A lower bound on the ³D° energy of Nb³⁵⁺, starting from three moments of the distance between electrons

In Nb³⁵⁺, N = 6 electrons move around a fixed nucleus of charge Z = 41. In atomic units their nonrelativistic Hamiltonian is H = Σ h_i + Σ 1/r_ij, with h = −½∇² − Z/r and the second sum over the 15 pairs. We bound E, the lowest energy with total spin S = 1, orbital angular momentum L = 2 and odd parity, in the continuum and not just in a basis set. H conserves those and the z components of S and L, so we fix them all. States and levels of H always mean those of this sector. Working is shown rounded, but the final bounds have been verified in interval arithmetic from the exact integrals. Bounds on E are rounded outwards, and the windows between them come from the printed numbers. Some other working uses unrounded values, so its last digits may not match, and a number printed as zero may only be small.

Shells and pairs
The levels of h are −Z²/2n², which is −840.5 for the K shell (1s) and −210.125 for the L shell (2s and 2p). Call everything orthogonal to them external, or X. There h ≥ −Z²/18 = −93.4. The lowest occupation of the shells is K²L⁴, with a one-electron energy of −(3/2)Z² = −2521.5. Its only ³D° term comes from the configuration 1s² 2s 2p³.

The mean of any function of r₁₂ in a pair state is a combination of the direct and exchange radial integrals F^k and G^k of its k-th Legendre component. For Z = 1 these are:
integral | r₁₂ | 1/r₁₂ | 1/r₁₂²
F⁰(1s,1s) | 35/16 | 5/8 | 2/3
F⁰(1s,2s) | 1007/162 | 17/81 | 0.09007
G⁰(1s,2s) | −896/19683 | 16/729 | 512/10935
F⁰(1s,2p) | 2549/486 | 59/243 | 0.08833
G¹(1s,2p) | −896/2187 | 112/2187 | 256/3645
F⁰(2s,2s) | 2167/256 | 77/512 | 4/105
F⁰(2s,2p) | 2001/256 | 83/512 | 17/420
G¹(2s,2p) | −837/256 | 45/512 | 3/56
F⁰(2p,2p) | 1815/256 | 93/512 | 11/210
F²(2p,2p) | −165/256 | 45/512 | 2/21

They scale as 1/Z, Z and Z². Here are the pair states at Z = 41, with the mean number of pairs that the ³D° term has in each.
pair | number | integrals | ⟨r₁₂⟩ | ⟨1/r₁₂⟩ | ⟨1/r₁₂²⟩
1s² ¹S | 1 | F⁰ | 0.05335 | 25.62 | 1121
1s2s ¹S | 1/2 | F⁰ + G⁰ | 0.1505 | 9.505 | 230.1
1s2s ³S | 3/2 | F⁰ − G⁰ | 0.1527 | 7.705 | 72.70
1s2p ¹P° | 3/2 | F⁰ + (1/3)G¹ | 0.1246 | 10.65 | 187.8
1s2p ³P° | 9/2 | F⁰ − (1/3)G¹ | 0.1313 | 9.255 | 109.1
2s² ¹S | 0 | F⁰ | 0.2065 | 6.166 | 64.04
2s2p ¹P° | 1/2 | F⁰ + (1/3)G¹ | 0.1641 | 7.848 | 98.06
2s2p ³P° | 5/2 | F⁰ − (1/3)G¹ | 0.2172 | 5.445 | 38.02
2p² ¹S | 0 | F⁰ + (2/5)F² | 0.1666 | 8.889 | 152.1
2p² ³P | 3/2 | F⁰ − (1/5)F² | 0.1761 | 6.727 | 56.03
2p² ¹D | 3/2 | F⁰ + (1/25)F² | 0.1723 | 7.591 | 94.46
The pairs 2s² ¹S and 2p² ¹S have the same symmetry. The element between them, −G¹(2s,2p)/√3, is 0.04604 for r₁₂ and −2.080 for 1/r₁₂.

The upper bound
Summed over the pairs, the repulsion is 25.62 + (1/2)·9.505 + (3/2)·7.705 + (3/2)·10.65 + (9/2)·9.255 + (1/2)·7.848 + (5/2)·5.445 + (3/2)·6.727 + (3/2)·7.591 = 138.6, so the hydrogenic state has the energy −2382.9. With Z − q in place of Z in its orbitals, it has −(3/2)(Z² − q²) + 3.380(Z − q). That is least at q = 1.13, and gives E ≤ −2384.8. Hydrogenic orbitals with the separate charges 40.6 for 1s, 39.4 for 2s and 38.4 for 2p, made orthogonal in order of n, give E ≤ −2386.1.

A first lower bound
Bazley's inequality says that 1/r₁₂ ≥ Π(Π r₁₂ Π)⁻¹Π for any projector Π on pair states. For each pair we may choose Π according to where the other electrons are, since that commutes with everything that acts on the pair. Take Π to project on the KK, KL or LL pair states, whichever makes the number of K electrons 2. The resulting Hamiltonian conserves the occupation of the shells. With two K electrons, each pair within the K and L shells keeps a repulsion of 1/⟨r₁₂⟩. The exception is 2s² ¹S with 2p² ¹S, whose 2 × 2 matrix has to be inverted. That gives them 5.162 and 6.395, with −1.426 between them. All other pairs keep nothing.

In K²L⁴ the repulsion kept is 18.74 + (1/2)·6.644 + (3/2)·6.548 + (3/2)·8.026 + (9/2)·7.619 + (1/2)·6.095 + (5/2)·4.604 + (3/2)·5.680 + (3/2)·5.804 = 110.0, which gives an energy of −2411.5. In K²L³X, the K and L electrons must have spin 1/2 or 3/2. Of such terms, 1s² 2s² 2p with 1s² 2p³ ²P° keeps the least repulsion, 18.74 + 6.644 + 3·6.548 + (1/2)·8.026 + (3/2)·7.619 + 5.162 + (1/2)·6.095 + (3/2)·4.604 = 75.6 in 1s² 2s² 2p, likewise 82.7 in 1s² 2p³, and −1.2 between them. The lower eigenvalue of that matrix is 75.4. In the same way, each other occupation that occurs in the sector has a floor under its energy.
occupation | one-electron energy ≥ | lowest term | repulsion kept | floor
K²L³X | −2404.8 | 1s² 2s² 2p with 1s² 2p³ ²P° | 75.4 | −2329.4
K²L²X² | −2288.0 | 1s² 2s² with 1s² 2p² ¹S | 49.9 | −2238.2
KL⁵ | −1891.1 | – | 0 | −1891.1
KL⁴X | −1774.4 | – | 0 | −1774.4
KL³X² | −1657.7 | – | 0 | −1657.7
L⁵X | −1144.0 | – | 0 | −1144.0
L⁴X² | −1027.3 | – | 0 | −1027.3
Of the remaining occupations that symmetry doesn't rule out, K²LX³ has the lowest floor, −2139.4.
Every floor is higher, so E ≥ −2411.6.

Spending the spare energy
The other occupations have energy to spare, and we can trade it for more repulsion in the lowest one. Write V = 1/r₁₂, W = Π(Π r₁₂ Π)⁻¹Π and Q = 1 − Π. Bazley's inequality loses Δ = ΠVΠ − W. For any operator Y, expanding (1 − r₁₂Y)†V(1 − r₁₂Y) ≥ 0 gives V ≥ Y + Y† − Y†r₁₂Y. With Y = (1 − τ)W + τVΠ, that is V ≥ ΠVΠ − (1 − τ)²Δ + τ(QVΠ + ΠVQ). The last term takes the pair out of Π, and we remove it by completing a square with any κ > 0:
V ≥ ΠVΠ − (1 − τ)²Δ − τ²σ²/κ − κQ, where σ² = ΠV²Π − (ΠVΠ)².
The best τ is Δκ/(Δκ + σ²), which recovers τΔ. In return, a pair that is outside Π now attracts with strength κ. We use this only where the other electrons' shells are those of K²L⁴ less a pair in Π, with its own κ and τ for KK, KL and LL pairs, and keep Bazley's inequality elsewhere.

For example, 1s2p ³P° has Δ = 9.255 − 1/0.1313 = 1.64 and σ² = 109.1 − 9.255² = 23.5. For small κ a class of pairs recovers about κΔ²/σ². Q can be divided as well. Let a pair with both electrons external pay κ′ in place of κ. If σ′² is the share of σ² that comes from such states, then σ²/κ becomes (σ² − σ′²)/κ + σ′²/κ′. Finding σ′² takes further exact integrals, beyond the three moments. Summed over the pairs:
pairs | Δ | σ² | σ′² | Δ²/σ²
KK | 6.88 | 464 | 322 | 0.10
KL | 14.5 | 307 | 114 | 0.68
LL | 7.23 | 111 | 58.9 | 0.47

Each other occupation pays for every pair whose removal leaves the same shells as removing a pair from K²L⁴. Its spare energy, the height of its floor above −2411.5, has to cover both that payment and the gain in the bound.
occupation | spare energy | payment
K²L³X | 82.1 | 2κ_KL + 3κ_LL
K²L²X² | 173.3 | κ′_LL
KL⁵ | 520.4 | 5κ_KK + 10κ_KL
KL⁴X | 637.1 | κ_KK + 4κ_KL
KL³X² | 753.9 | κ′_KL
L⁵X | 1267 | 5κ_KK
L⁴X² | 1384 | κ′_KK

The occupation with the least to spare for each payment is K²L³X. A unit of its spare energy buys at first 0.68/2 = 0.34 from KL pairs or 0.47/3 = 0.16 from LL pairs, if κ′ = κ. It pays nothing for KK pairs, so only the other occupations limit κ_KK. We optimize the prices in several forms, to two digits, and note which occupation has the least left over.
form | κ_KK | κ_KL | κ_LL | κ′_KK | κ′_KL | κ′_LL | least left over | gain
all equal | 14 | 14 | 14 | 14 | 14 | 14 | K²L³X | 10.4
only KK pairs | 100 | 0 | 0 | 100 | 0 | 0 | KL⁵ | 4.1
only KK and KL pairs | 31 | 35 | 0 | 31 | 35 | 0 | K²L³X | 11.2
only KK and LL pairs | 100 | 0 | 24 | 100 | 0 | 24 | K²L³X | 8.5
κ′ = κ in each class | 61 | 20 | 9.5 | 61 | 20 | 9.5 | K²L³X | 13.1
all free | 62 | 19 | 8.5 | 1300 | 730 | 150 | K²L³X | 17.3

The proof
KK pairs: σ²/κ is 142/62 + 322/1300 = 2.54, so take τ = 0.73 ≈ 6.88/(6.88 + 2.54). The loss is 0.27²·6.88 + 0.73²·2.54 = 1.85.
KL pairs: σ²/κ is 193/19 + 114/730 = 10.3, so take τ = 0.58 ≈ 14.5/(14.5 + 10.3). The loss is 0.42²·14.5 + 0.58²·10.3 = 6.03.
LL pairs: σ²/κ is 51.6/8.5 + 58.9/150 = 6.47, so take τ = 0.53 ≈ 7.23/(7.23 + 6.47). The loss is 0.47²·7.23 + 0.53²·6.47 = 3.41.
So K²L⁴ keeps a repulsion of 138.6 − 11.3 = 127.3, for an energy of −2394.2. After paying, the lowest other floors are −2329.4 − 2·19 − 3·8.5 = −2392.9 for K²L³X, −1891.1 − 5·62 − 10·19 = −2391.1 for KL⁵ and −2238.2 − 150 = −2388.2 for K²L²X².

Result
−2394.3 ≤ E ≤ −2386.1. The window of 8.2 is 5.9% of the hydrogenic state's repulsion, where Bazley's inequality alone left 25.5.